Ground-state bootstrap of a Kerr oscillator and one linear mode with one- and three-photon driving

Bosonic modes a and b have, with no cut-off on the number of quanta,
  H = a†²a² − a†a − 0.25(a†³ + a³) + 4b†b − (b† + b) + (a†²b + b†a²).
Bound its lowest eigenvalue E₀ on both sides.

Bounds, including derived ones, are rounded outwards (lower ones down, upper ones up). Widths and growth factors come from the printed numbers, and keep two significant digits.

Means are taken in a ground state, averaged over complex conjugation, so they are real. The equations of motion are
  [a, H] = 2a†a² − 0.75a†² + 2a†b − a
  [b, H] = a² + 4b − 1
Stationarity, ⟨[O, H]⟩ = 0, gives
  O = a: 2⟨a†a²⟩ − 0.75⟨a²⟩ + 2⟨b†a⟩ − ⟨a⟩ = 0
  O = b: ⟨a²⟩ + 4⟨b⟩ − 1 = 0
  O = a²: 4⟨a†a³⟩ − 1.5⟨a†a²⟩ + 4⟨a†ab⟩ − 1.5⟨a⟩ + 2⟨b⟩ = 0
  O = a†b: −2⟨a†b†a²⟩ + ⟨a†a²⟩ + 0.75⟨a²b⟩ − 2⟨b†ab⟩ + 5⟨b†a⟩ − ⟨a⟩ = 0
  O = ab: 2⟨a†a²b⟩ + ⟨a³⟩ − 0.75⟨b†a²⟩ + 2⟨b†²a⟩ + 3⟨ab⟩ − ⟨a⟩ = 0
No operator lowers the ground energy, so ⟨O†[H, O]⟩ ≥ 0:
  O = a: −2⟨a†²a²⟩ + 0.75⟨a³⟩ − 2⟨b†a²⟩ + ⟨a†a⟩ ≥ 0
  O = a†: 2⟨a†²a²⟩ − 0.75⟨a³⟩ + 2⟨b†a²⟩ + 3⟨a†a⟩ − 1 ≥ 0
  O = b: −⟨b†a²⟩ − 4⟨b†b⟩ + ⟨b⟩ ≥ 0
  O = b†: ⟨b†a²⟩ + 4⟨b†b⟩ − ⟨b⟩ + 4 ≥ 0
  O = a†a: 2.25⟨a³⟩ − 4⟨b†a²⟩ ≥ 0
  O = a†b: 2⟨a†²b†a²b⟩ − ⟨a†b†a³⟩ − 0.75⟨b†a³b⟩ + 2⟨b†²a²b⟩ − ⟨a†b†ab⟩ − ⟨b†a²⟩ + ⟨a†ab⟩ − 5⟨b†b⟩ + ⟨b⟩ ≥ 0

For a short certificate, H equals −2.35 + v†Gv, where the positive pivots of G's Gaussian elimination show that it is a sum of squares:
  v = (a², b, a†a, a, a†, 1), G = [0.643, 1, 0, 0.0628, −0.25, 0.037; 1, 4, 0, 0, 0, −1; 0, 0, 0.357, −0.0577, −0.0051, −0.772; 0.0628, 0, −0.0577, 0.024, −0.037, 0.174; −0.25, 0, −0.0051, −0.037, 0.163, −0.1689; 0.037, −1, −0.772, 0.174, −0.1689, 2.187], pivots ≈ 0.64, 2.4, 0.36, 0.0046, 0.0029, 0.055
So E₀ ≥ −2.35.

By themselves, squares O†O with O above weight 2 add nothing, since their leading terms can't cancel. They count in the rows that impose both ⟨O†O⟩ ≥ 0 and ⟨O†[H, O]⟩ ≥ 0. The weights are 1 for a and 2 for b. The table has the least and greatest ⟨H⟩ that the constraints allow, for all O up to a weight, from exactly checked semidefinite duals. The width between them is relative to 0.273, the best upper bound's gain over the best coherent state, whose energy is about −1.442.

constraints | free moments | lower | upper | width | seconds
squares only | 16 | −2.121 | none | — | 0.02
both, weight 2 | 15 | −2.121 | −0.510 | 5.9 | 0.05
both, weight 3 | 38 | −1.787 | −1.171 | 2.3 | 0.2
both, weight 4 | 66 | −1.715305 | −1.682 | 0.12 | 0.9
both, weight 5 | 115 | −1.715275357 | −1.7152698 | 2.0×10⁻⁵ | 6
both, weight 6 | 169 | −1.715275345 | −1.715275343 | 7.3×10⁻⁹ | 35

A trial state with 30 oscillator states a mode gives E₀ ≤ −1.715275344. With constraints left out at weight 5, each bound's distance from the opposite end of the best interval, [−1.715275345, −1.715275344], grows by the factor in brackets:

restriction | lower | upper
O above weight 2 only annihilates | −1.822 (×8.2×10⁶) | −1.109 (×1.1×10⁵)
O above weight 2 has at most one creation operator | −1.715330 (×4200) | −1.679 (×6500)
no O above weight 2 mixes modes | −2.121 (×3.1×10⁷) | −0.520 (×2.2×10⁵)
⟨O†[H, O]⟩ ≥ 0 only to weight 4, stationarity kept | −1.71527590 (×43) | −1.71515 (×23)
⟨O†O⟩ only to weight 4 | −1.71527567 (×25) | −1.715189 (×16)

With ⟨H⟩ at most the trial state's energy, the constraints bound other means, beside uncertified values.

mean of | certified at weight 5 | an optimum with squares only
a†a | [1.35506, 1.35507] | 1.93
b†b | [0.23142, 0.23143] | 0.26
a†²a² | [1.26100, 1.26101] | 1.99
a† + a | [−0.69479, −0.69478] | −0.40
a†² + a² | [−1.54279, −1.54278] | −1.13
a†b + b†a | [0.03905, 0.03906] | 0.061
a†b† + ab | [−0.79668, −0.79667] | −1.24
a†b†ab | [0.35093, 0.35094] | not fixed

The best coherent state, rounded to a = −0.5 + 1.1i and b = 0.5 + 0.3i, gives E₀ ≤ −1.433. On the Fock states |1, 0⟩, |1, 1⟩, |2, 1⟩, |3, 0⟩, |4, 0⟩,
  H = [−1, −1, 0, 0, −0.5√6; −1, 3, 0, √6, 0; 0, 0, 4, 0, 2√3; 0, √6, 0, 3, 0; −0.5√6, 0, 2√3, 0, 8],
and the vector (1, 0.31, −0.1, −0.17, 0.17) gives E₀ ≤ −1.51. The ratio ⟨a†²a²⟩/⟨a†a⟩² is in [0.6867, 0.6868], so the number distribution is narrower than Poisson's. The covariance of a†a and b†b is positive, in [0.03732, 0.03736].